Heat-bath dynamics of sequences of 3 letters with forbidden neighbours

Each site of an infinite chain holds one of a, b, c. There may be no string bc, cb or cc. A configuration's weight has a factor 3 for each a and 2 for each b. At rate 1 each site is redrawn given all the others. Bound the generator's gap Δ in equilibrium.

All bounds are rounded outwards (lower ones down, upper ones up). The percentage width comes from the printed bounds, as does the percentage after “at least”, which is rounded down.

Minus the generator is H = Σhᵢ, with projectors hᵢ = 1 − (conditional average over site i). In each context, with a dot for that site, the odds of a:b:c are
3:2:1 in a·a
3:2:0 in a·b b·a b·b
Elsewhere its value is forced.
The moves connect all fillings of 2 or more sites, so only constants are invariant.

Path coupling gives Δ ≥ κ if a one-site difference between two copies always heals faster, by κ, than it spreads. The same update rule extends to forbidden configurations, so the copies may pass through those. The difference heals at rate 1, and spreads at the total variation by which it shifts a neighbour's law. When the site beyond is a, b, c, that is:
difference | either side | worst total
a/b | 1/6, 0, 0 | 1/3
a/c | 1/2, 2/5, 0 | 1
b/c | 2/5, 2/5, 0 | 4/5
So κ = 1 − 1 = 0, which fails.

On 2 free sites (in parentheses) between fixed ones, the nonzero blocks of H are
a(aa,ab,ac,ba,bb,ca)a: [[30,−10,−5,−10,0,−5], [−15,32,−5,0,−12,0], [−15,−10,25,0,0,0], [−15,0,0,32,−12,−5], [0,−18,0,−18,36,0], [−15,0,0,−10,0,25]]/30, characteristic polynomial x(x − 2)(30x² − 57x + 25)(30x² − 63x + 31), eigenvalues 0, (57 − √249)/60, (63 − √249)/60, (57 + √249)/60, (63 + √249)/60, …
a(aa,ab,ba,bb,ca)b (and 1 more with this spectrum): [[27,−12,−10,0,−5], [−18,30,0,−12,0], [−15,0,32,−12,−5], [0,−18,−18,36,0], [−15,0,−10,0,25]]/30, characteristic polynomial x(x − 1)(x − 2)(15x² − 30x + 14), eigenvalues 0, (15 − √15)/15, 1, (15 + √15)/15, 2
a(aa,ba,ca)c (and 1 more with this spectrum): [[3,−2,−1], [−3,4,−1], [−3,−2,5]]/6, eigenvalues 0, 1 (×2)
b(aa,ab,ba,bb)b: [[4,−2,−2,0], [−3,5,0,−2], [−3,0,5,−2], [0,−3,−3,6]]/5, eigenvalues 0, 1 (×2), 2
b(aa,ba)c (and 1 more with this spectrum): [[2,−2], [−3,3]]/5, eigenvalues 0, 1

A short certificate, checked exactly, is M = {h₁,h₂} + ΣᵢΣ_P aᵢ(P) Pᵢ ≥ 0, where h = ΣP, with one projector P for each context:
context | a₁, a₂ | 1 − Σa
a·a, b·b | 0.3, 0.3 | 0.4
a·b | 0.4, 0.2 | 0.4
b·a | 0.2, 0.4 | 0.4
The anticommutators have total weight 1 at distance 1, as in H², and farther terms commute and have products ≥ 0. So the translates of M add up to at most H² − 0.4H, and Δ ≥ 0.4.

The transfer matrix on a, b, c is [[3,2,1], [3,2,0], [3,0,0]]. From x³ − 5x² − 3x + 6 = 0 its top eigenvalue is 5.351, with left vector (1, 0.5968, 0.1869) and right (1, 0.8952, 0.5606). Unrounded, these give P(aa) = 0.342, P(ab) = 0.204, P(ac) = 0.064, P(ba) = 0.204, P(bb) = 0.122, P(ca) = 0.064.

Upper bounds. A test function Σₓe^(ikx)uₓ gives Δ ≤ f/S, its Dirichlet form over its variance, per site. Below, [w] is 1 where the string w occurs and 0 elsewhere. For u = [a] − [c] at k = π, f sums probability × rate × |change|² over one direction of each move that contributes: (c→a) 0.06392 × 1/2 × 4; (c→b) 0.06392 × 1/3 × 1; a(b→a)a 0.1278 × 1/2 × 1; a(b→a)b 0.07630 × 3/5 × 1; b(b→a) 0.1218 × 3/5 × 1. S is the Fourier sum of the covariances at all distances, and both come from unrounded values. The best few distinct bounds from each length of string, with k the best multiple of π/2 or π/3 for each u:
u | mean | covariance at distance 0, 1, … | k | S | f | Δ ≤
[a] | 0.610 | 0.238, −0.0302, 0.0113 | π | 0.3261 | 0.2148 | 0.659
[c] | 0.0639 | 0.0598, −0.00409, 0.00261 | π | 0.07420 | 0.05327 | 0.718
[a] − [c] | 0.546 | 0.376, −0.0841, 0.0202 | π | 0.5965 | 0.3319 | 0.557
[b] − [c] | 0.262 | 0.321, 0.0532, 0.00909 | 0 | 0.4493 | 0.3000 | 0.668
[aa] | 0.342 | 0.225, 0.0748, −0.00949 | 2π/3 | 0.1672 | 0.1874 | 1.13
[ac] | 0.0639 | 0.0598, −0.00409, 0.00261 | π | 0.07420 | 0.05327 | 0.718
[aba] | 0.128 | 0.111, −0.0163, 0.0104 | π | 0.169 | 0.198 | 1.18
[aca] | 0.0639 | 0.0598, −0.00409, 0.00261 | π | 0.07420 | 0.05327 | 0.718
Optimizing u on 2, 3, 4, 5, 6 sites (3, 8, 17, 39, 87 parameters, 0.1 s) gives Δ ≤ 0.5462, 0.53817, 0.538098, 0.538093, 0.538092 at k = π.

Lower bounds. Let εₘ be the least nonzero level of m consecutive terms with the worst fixed boundary. Terms more than 1 apart commute, so their products are ≥ 0, and ‖h‖ ≤ 1. Squaring the block and adding its translates, as Knabe did, then gives Δ ≥ (mεₘ − 1)/(m − 1). Gosset and Mozgunov's weights j(m + 1 − j) on the terms give (ε₇ − 1/12) at m = 7. More flexibly, a semidefinite program makes Σᵢⱼhᵢhⱼ/(m − |i − j|) − γΣhᵢ/m + Y⊗1 − 1⊗Y ≥ 0 on the block, where Y acts on the excited states of m − 1 terms, within each class of strings that they connect. Over all translates Y cancels and only distant products are missing, so H² ≥ γH and Δ ≥ γ.
m | largest matrix | εₘ ≥ | that boundary | Knabe | Gosset–Mozgunov | unknowns in Y | γ | seconds
2 | 6 | 0.6870 | a…a | 0.374 | 0.374 | 6 | 0.409 | 0.05
3 | 14 | 0.6186 | a…a | 0.4279 | 0.4425 | 49 | 0.5311 | 0.06
4 | 31 | 0.5942 | a…a | 0.458 | 0.469 | 290 | 0.53758 | 0.1
5 | 70 | 0.5778 | a…a | 0.472 | 0.475 | 1562 | 0.538053 | 2
6 | 157 | 0.5687 | a…a | 0.482 | 0.478 | – | not run | 0.04
7 | 353 | 0.5621 | a…a | 0.489 | 0.478 | – | not run | 0.2

What mattered at m = 5. Each version of that inequality is limited by a worst block state (uncertified), whose products at distance 0, 1, … add up to about the best γ, in units of its energy. With Y = 0 it has 10.3, 25.3, 28.8, 25.3, 10.3% of its energy on successive terms, whereas Y forces equal shares.
version | % of its energy in the leading contexts | products by distance | γ
Y = 0 | a·a: 75, a·b: 10, b·a: 10, b·b: 5 | 1.000, −0.540, 0.018, 0.0001, ≈0 | 0.478
no products beyond distance 1 | a·a: 73, a·b: 10, b·a: 10, b·b: 7 | 1.000, −0.520 | 0.480
full | a·a: 74, a·b: 10, b·a: 10, b·b: 6 | 1.000, −0.481, 0.019, 0.0002, ≈0 | 0.538053

So 0.538053 ≤ Δ ≤ 0.538092, a width of 0.0072% of the upper bound. The level ε₇ exceeds Δ by at least 4.4%.